Exactly solvable pieces for the SU(4) Heisenberg model on an eight-coordinated tetragonal net, J = (1/4, 1/3, 1)

SU(4) spins, each with four colours, sit on an infinite eight-coordinated tetragonal net. Its 3D cell has four sites (A1 to A4), and A1(0,0,1) is A1 shifted by (0,0,1) cells. Each cell's 16 bonds form three symmetry classes:
class 1, J₁ = 1/4: A1–A2, A1–A4, A2–A3, A3–A4 (making squares)
class 2, J₂ = 1/3: A1–A1(0,0,1), A2–A2(0,0,1), A3–A3(0,0,1), A4–A4(0,0,1) (making chains)
class 3, J₃ = 1: A1–A2(1,0,−1), A1–A2(0,−1,−1), A1–A4(0,1,0), A1–A4(1,0,−1), A2–A3(1,0,0), A2–A3(0,1,1), A3–A4(−1,0,0), A3–A4(0,1,0) (making sheets)
H = Σ J Pᵢⱼ counts each bond once, and Pᵢⱼ swaps two sites' colours. Bound the ground-state energy per site, e.

Decimal bounds are rounded outwards (lower ones down, upper ones up). Gaps and percentages come from the printed numbers.

Let pₖ be the mean of ⟨P⟩ over class k. The classes have 1, 1 and 2 bonds per site, so e = (1/4)p₁ + (1/3)p₂ + 2p₃. An operator inequality on a small piece, averaged over its symmetry copies, constrains p₁, p₂ and p₃ in any state. Minimizing e under such constraints gives a lower bound. A piece's sites are numbered as listed. The sum C of all swaps within a set equals Σ (column − row) over the boxes of its Young diagram, which has at most four rows, and subsets' diagrams combine by the Littlewood–Richardson rule. Diagrams are given by row lengths, in the order of the C terms.

Single bonds allow −1 ≤ p₁, p₂, p₃ ≤ 1, so e ≥ −31/12, with the optimum p = (−1, −1, −1).

Stars.
(a) On the four-arm star {A1, A4(0,1,0), A2(1,0,−1), A2(0,−1,−1), A4(1,0,−1)}, P₁₂+P₁₃+P₁₄+P₁₅ = C(1…5) − C(2…5) has minimum −3, at [2,1³] [2,1,1] (C = −5, −2), and next −2, for example at [2,2,1] [2,2] (C = −2, 0). Its four bonds of class 3 give 4p₃ ≥ −3, which the last optimum's −4 violates.
(b) On the six-arm star {A1, A2, A4, A4(0,1,0), A2(1,0,−1), A2(0,−1,−1), A4(1,0,−1)}, P₁₂+P₁₃+P₁₄+P₁₅+P₁₆+P₁₇ = C(1…7) − C(2…7) has minimum −3, at [2³,1] [2³] (C = −6, −3), [3,2,1,1] [3,2,1] (C = −3, 0) and [4,1³] [4,1,1] (C = 0, 3), and next −2. Its bonds 1–2, 1–3 (class 1) and 1–4, 1–5, 1–6, 1–7 (class 3) give 2p₁ + 4p₃ ≥ −3, which the last optimum's −6 violates.
(c) The six-arm star {A1, A1(0,0,1), A1(0,0,−1), A4(0,1,0), A2(1,0,−1), A2(0,−1,−1), A4(1,0,−1)} has the levels of (b). Its bonds 1–2, 1–3 (class 2) and 1–4, 1–5, 1–6, 1–7 (class 3) give 2p₂ + 4p₃ ≥ −3, which the last optimum's −6 violates.
By (a), (b) and (c), e = (5/24)(4p₃) + (1/8)(2p₁ + 4p₃) + (1/6)(2p₂ + 4p₃) ≥ −5/8 − 3/8 − 1/2 = −3/2, now at p = (0, 0, −3/4).

Complete multipartite pieces.
(d) On the complete bipartite graph of 2 + 3 sites {A1, A3, A2, A4(0,1,0), A2(0,−1,−1)}, P₁₃+P₁₄+P₁₅+P₂₃+P₂₄+P₂₅ = C(1…5) − C(3…5) − C(1,2) has minimum −4, at [2,1³] [2,1] [1,1] (C = −5, 0, −1), and next −3, for example at [2,1³] [1³] [2] (C = −5, −3, 1). Its bonds 1–3, 2–3 (class 1) and 1–4, 1–5, 2–4, 2–5 (class 3) give 2p₁ + 4p₃ ≥ −4, which the last optimum's −3 satisfies.
They gain nothing, as p = (0, 0, −3/4) still satisfies all 7 inequalities kept for these pieces. The others aren't listed here.

Trial states give upper bounds.
A group of n sites, antisymmetrized in n colours, has P = −1 inside. Between groups of n and m sites with s colours in common, ⟨P⟩ = s/(nm).
Colour {A1, A4(1,0,−1)} with 1,2, {A2, A3(1,0,0)} with 1,2, {A4, A1(−1,0,1)} with 3,4 and {A2(0,0,1), A3(1,0,1)} with 3,4, and repeat by (1,0,0), (0,1,0) and (0,0,2). Then p₁ = (4 × 0 + 4 × 1/2)/8 = 1/4, p₂ = 0 and p₃ = (4 × (−1) + 12 × 0)/16 = −1/4, so e ≤ −7/16 = −0.4375.
Colour {A1, A3, A4(0,1,0), A2(0,−1,−1)} with 1,2,3,4, and repeat in every cell. Then p₁ = 1/4, p₂ = 1/4 and p₃ = (4 × (−1) + 4 × 1/4)/8 = −3/8, so e ≤ −29/48 < −0.6041.
Random colours have e = 31/48, and the second state gains 5/4 on that.

Each row keeps the pieces above it, except in the last column. Gaps run from the exact fractions above to the −29/48 of the second state, relative to that gain.
pieces added | inequalities kept for these pieces (the strongest for each left side) | e ≥ | gap | e ≥ from these and single bonds
single bonds | 6 | −2.5834 | 158% | −2.5834
stars | 18 | −1.5000 | 72% | −1.5000
complete multipartite pieces | 7 | −1.5000 | 72% | −2.3334
The last column also rests on:
  for complete multipartite pieces, e = (1/3)p₂ + (3/2)p₃ + (1/8)(2p₁ + 4p₃) ≥ −1/3 − 3/2 − 1/2 = −7/3
Of the inequalities kept in all rows together, 21 aren't printed above, as no bound in the table needs them.

So −1.5000 ≤ e ≤ −0.6041. The second state leaves slack 3/2 in (a), 2 in (b) and 2 in (c). Multiplied by 5/24, 1/8 and 1/6, that is 35%, 28% and 37% of the gap of 43/48. With e ≤ −29/48, the inequalities above force −0.750 ≤ p₃ ≤ −0.010. Separable pairs have p₃ ≥ 0, so there are entangled bonds in class 3.

Varying J₁ alone also uses:
  2p₁ + 2p₂ + 4p₃ ≥ −3, from equal weights on the eight-arm star {A1, A2, A4, A1(0,0,1), A1(0,0,−1), A4(0,1,0), A2(1,0,−1), A2(0,−1,−1), A4(1,0,−1)}
  4p₁ + 4p₃ ≥ −4, from equal weights on the complete bipartite graph of 2 + 4 sites {A1, A3, A2, A4, A4(0,1,0), A2(0,−1,−1)}
The bound is then a broken line:
J₁ | optimal p | e ≥
0 to 1 | (0, 0, −3/4) | −3/2
1 to 5/3 | (−1/2, 0, −1/2) | −1 − (1/2)J₁
5/3 to 2 | (−1, −1/2, 0) | −1/6 − J₁